Random isotopes in a harmonic fcc lattice: the zero-point energy

Atoms of mass 1 (A) and 1/2 (B) on an infinite fcc lattice with alternating (001) layers of A and B atoms move in three dimensions. A spring along the unit vector d costs ½K(d·(x_i − x_j))², with K = 1 to first neighbours (6 springs per atom). Independently, with probability 3/4, each A atom has its mass multiplied by 1/9.
Bound the quantum ground-state energy per atom, e, with ħ = 1.

Bounds and ranges, including those in percent, are rounded outwards (lower ends down, upper ends up). Gaps and other percentages come from the printed bounds.

Let ξ = 1 or 9 be the factor on an A atom's inverse mass, so that ξ_k = ⟨ξᵏ⟩ = 7, 61, 547, 4921. With D the force-constant matrix in mass-weighted coordinates, e = ½ tr √D per atom. This is 3.49346 to 3.49450 if every ξ = 1, and 6.40251 to 6.40659 if every ξ = 9. It is jointly concave in the ξ's and, as a trace norm, jointly convex in their square roots. By Jensen's inequality, the uniform crystal with ξ = 7 gives e ≤ 5.8866, and that with ξ = 25/4 = ⟨√ξ⟩² gives e ≥ 5.6703. With Φ the force constants, D has the spectrum of D′ = √Φ M⁻¹ √Φ, which is linear in the ξ's. Raising one ξ lowers D′^(−1/2), and with it the slope of e in any other, so e is also concave in the probability. Two pure domains thus give e ≥ 1/4 × 3.49346 + 3/4 × 6.40251 ≥ 5.6752.

At most μ₀ = 3 modes per atom can have ω > 0. The moments μ_k = tr Dᵏ per atom are sums over closed walks on the atoms. Staying has the matrix weight Σ K ddᵀ/m, and stepping along a spring −K ddᵀ/m. Using one A atom j times brings a factor ξ_j:
μ₁ = 12 + 6ξ₁ = 54
μ₂ = 104 + 16ξ₁ + 24ξ₂ + 2ξ₁² = 1778
μ₃ = 960 + 204ξ₁ + 96ξ₂ + 6ξ₁² + 96ξ₃ + 24ξ₁ξ₂ = 71298
μ₄ = 9312 + 2432ξ₁ + 1184ξ₂ + 164ξ₁² + 512ξ₃ + 96ξ₁ξ₂ + 384ξ₄ + 128ξ₁ξ₃ + 66ξ₂² + 4ξ₁²ξ₂ = 3064970

Now 2e sums ω over the modes, and μ_k sums ω²ᵏ. By Hölder's inequality, e ≤ ½√(μ₀μ₁) ≤ 6.3640 and e ≥ ½√(μ₁³/μ₂) ≥ 4.7053. Polynomials that are nonnegative for ω ≥ 0 and have no odd power beyond ω, summed over the modes, do better:
(ω − 3)²(ω − 6)²(ω² + 18ω + 99) = ω⁶ − 108ω⁴ + 6075ω² − 26244ω + 32076 ≥ 0, so 52488e ≤ 32076μ₀ + 6075μ₁ − 108μ₂ + μ₃, or e ≤ 5.7833.
ω(ω − 4)²(ω − 7)²(149ω³ + 3278ω² + 25589ω + 74536) = 149ω⁸ − 20154ω⁶ + 987029ω⁴ − 25852400ω² + 58436224ω ≥ 0, so 116872448e ≥ 25852400μ₁ − 987029μ₂ + 20154μ₃ − 149μ₄, or e ≥ 5.3164.

Such polynomials with n double roots need the moments up to μ_2n, and the best roots are Gauss nodes. The moments are exact, from an expansion in the fluctuations of ξ with the listed number of terms.
n | μ_2n/μ_(2n−1) | terms | e ≥ | e ≤ | gap/upper bound | seconds from n − 1 to n
2 | 43.0 | 3786 | 5.367 | 5.760 | 6.8% | 0.01
3 | 45.9 | 29302 | 5.579 | 5.711 | 2.3% | 0.07
4 | 48.0 | 197202 | 5.630 | 5.694 | 1.1% | 0.6
5 | 49.5 | 1282186 | 5.6536 | 5.6867 | 0.58% | 6
The moments haven't caught up with the lower bound from uniform crystals, and 5.6752 ≤ e ≤ 5.6867.

The random mixture lies at most 0.21% above two pure domains. At other probabilities, with n = 4 or the domains for the lower bound:
probability | μ₁ | μ₂ | e ≥ | e ≤ | excess over domains
0.1 | 22.8 | 355.28 | 3.7843 (domains) | 3.7978 | at most 0.36%
0.25 | 30 | 674 | 4.2207 (domains) | 4.2366 | at most 0.38%
0.5 | 42 | 1218 | 4.9479 (domains) | 4.9670 | at most 0.39%
0.9 | 61.2 | 2121.68 | 6.1116 (domains) | 6.1265 | at most 0.25%